Eight spin-polarized electrons on Haldane's sphere at 2l = 26 with V₁, V₃ and V₅ repulsion

N = 8 spin-polarized electrons share the 27 orbitals of one Landau level on a sphere, a finite shell with l = 13. That is the value 2l = (7/2) N − 2 of Jain's ν = 2/7 state. With n_m the number of pairs of angular momentum 2l − m (m odd), and Haldane's pseudopotentials V_m as coefficients,
H = n₁ + n₃ + n₅.
Bound the ground-state energy E.

Bounds are rounded outwards (lower ones down, upper ones up), and the certificate's constant down. Gaps come from the printed numbers, and the shares of the excess are rounded to sum to 100%.

The 13 numbers n_m ≥ 0 sum to 28. Spread evenly over the pair states they give 11.25, the mean energy of all 2,220,075 states. The occupations 110000000000000111111000000 of the L_z orbitals give E ≤ 7.51. An unrestricted determinant (90 ms) gives E ≤ 6.64. The best vector in 46,029 occupation states (4 s) gives E ≤ 5.89. Gaps to the best upper bound are given as shares of the 5.36 gained below that mean.

Minimizing ⟨H⟩ over mean n_m, under conditions that every state obeys, bounds E from below. The rank-k density multipole has the square G_k = 8 + 2 Σ R_k(m) n_m ≥ 0, where the 6j symbol in R_k(m) = 27(−1)^m{13 13 26−m; 13 13 k} makes it a polynomial in x = (26 − m)(27 − m)/364 − 1: R₁ = x, R₂ = (1092 x² + 3 x − 364)/725.
The G_k with k ≤ 1 leave the bound at the trivial 0.
With G₁ and G₂ alone, the minimum 1.25 has n₁ ≈ 1.26, n₇ ≈ 20.80 and n₂₅ ≈ 5.94, where R₂ ≈ 0.431, −0.499, 0.984 and G₁ = G₂ = 0. Dually, with rounded multipliers, every V_m ≥ 0.2192 + 0.7178 R₁ + 0.5028 R₂, and Σ R_k n_m ≥ −4, so E ≥ 28·0.2192 − 4·1.2206 ≥ 1.25.
With G₁, …, G₃ alone, the minimum 1.83 has n₁ ≈ 1.84, n₇ ≈ 19.01, n₁₉ ≈ 4.04 and n₂₁ ≈ 3.12, where R₃ ≈ 0.049, −0.073, −0.241, −0.552 and G₁ = G₂ = G₃ = 0. Dually, again with rounded multipliers, every V_m ≥ 0.2609 + 0.6266 R₁ + 0.5503 R₂ + 0.1911 R₃, so E ≥ 28·0.2609 − 4·1.3680 ≥ 1.83.
With G₁, …, G₆ alone, the minimum 1.89 has n₁ ≈ 1.90, n₇ ≈ 18.63, n₁₅ ≈ 1.27, n₁₇ ≈ 2.77 and n₂₅ ≈ 3.43, where R₆ ≈ −0.464, −0.295, 0.096, −0.279, 0.885 and G₁ = G₂ = G₃ = G₆ = 0.
With G₁, …, G₈ alone, the minimum 1.98 has n₁ ≈ 1.99, n₇ ≈ 17.69, n₁₁ ≈ 1.75, n₁₃ ≈ 1.16, n₂₁ ≈ 1.34 and n₂₃ ≈ 4.07, where R₇ ≈ −0.404, −0.155, 0.191, −0.202, 0.312, −0.241 and G₁ = G₂ = G₃ = G₆ = G₇ = 0.
Each row gives the bound, and the multipole that its minimum violates most, both from unrounded n_m.
conditions | E ≥ | gap | worst multipole | time
G_k, k ≤ 1 | 0.00 | 110% | G₂ = −18 | <1 ms
G_k, k ≤ 2 | 1.25 | 87% | G₁₁ = −10 | <1 ms
G_k, k ≤ 3 | 1.83 | 76% | G₆ = −9.2 | 1 ms
G_k, k ≤ 4 | 1.83 | 76% | G₆ = −9.2 | 1 ms
G_k, k ≤ 5 | 1.83 | 76% | G₆ = −9.2 | 1 ms
G_k, k ≤ 6 | 1.89 | 75% | G₇ = −5.8 | 2 ms
G_k, k ≤ 8 | 1.98 | 73% | G₁₆ = −3.2 | 3 ms
G_k, k ≤ 10 | 1.98 | 73% | G₁₆ = −3.2 | 5 ms
G_k, k ≤ 12 | 1.98 | 73% | G₁₆ = −3.2 | 6 ms
G_k, k ≤ 16 | 2.01 | 72% | G₁₇ = −2.3 | 10 ms
G_k, k ≤ 20 | 2.07 | 71% | all ≥ 0 | 10 ms

A rounded certificate for the full linear program subtracts
0.321 G₁ + 0.257 G₂ + 0.089 G₃ + 0.019 G₆ + 0.014 G₇ + 0.024 G₁₆ + 0.037 G₁₇ + 0.009 G₁₈
from H, leaving the constant −6.1600 and pair energies ≥ 0.2931. So E ≥ 28·0.2931 − 6.1600 ≥ 2.04. The best trial state's excess of 3.85 over that sits, by unrounded values, in n₅ (35%), G₃ (34%), G₂ (7%), n₃ (7%), G₁₇ (5%) and G₁₆ (4%), with the other 8% in smaller terms. The unrounded certificate, which isn't printed, proves the stronger 2.07.

For cubic O, O†O + OO† has no three-body part, so it constrains the n_m too. Its positivity for O = a†a†a† (T1: 35 blocks up to 5×5, 70 ms) leaves the bound as it is. Adding O = a†a†a (T2: 39 blocks up to 13×13, 0.2 s) gives 4.23 (gap 31%). In all, 4.23 ≤ E ≤ 5.89, with the lower bound from the run with T2, whose own certificate isn't printed.

The mean n_m for m ≤ 19 at each optimum, and the structure factor from all the unrounded n_m (uncertified):
m | x | spread evenly | linear program | + T1, T2 | best trial
1 | 0.79 | 4.07 | 2.07 | 3.84 | 3.66
3 | 0.52 | 3.75 | 0 | 0.39 | 0.58
5 | 0.27 | 3.43 | 0 | 0.00 | 1.65
7 | 0.04 | 3.11 | 15.90 | 8.47 | 4.95
9 | −0.16 | 2.79 | 3.25 | 2.30 | 4.07
11 | −0.34 | 2.47 | 0.85 | 5.10 | 4.45
13 | −0.50 | 2.15 | 0 | 2.41 | 3.25
15 | −0.64 | 1.83 | 0.38 | 2.05 | 2.26
17 | −0.75 | 1.52 | 0 | 1.53 | 1.49
19 | −0.85 | 1.20 | 0.92 | 0.44 | 0.85
G_k/8 for k = 1, …, 12, linear program: 0, 0, 0, 3.39, 0.28, 0, 0, 2.12, 1.27, 0.57, 0.01, 1.06.
+ T1, T2: 0.02, 0.15, 1.67, 1.35, 0.35, 0.26, 0.45, 1.04, 1.14, 0.73, 0.45, 0.72.
Best trial: 0.004, 0.14, 1.80, 1.01, 0.46, 0.48, 0.62, 0.80, 0.90, 0.86, 0.80, 0.92.

With the same H and other fluxes:
2l | E ≥ | E ≤
24 | 5.11 | 6.88
25 | 4.66 | 6.33
26 | 4.23 | 5.89
27 | 3.77 | 5.33
The cusp E(25) + E(27) − 2E(26) lies between −3.35 and 3.20, which leaves its sign open.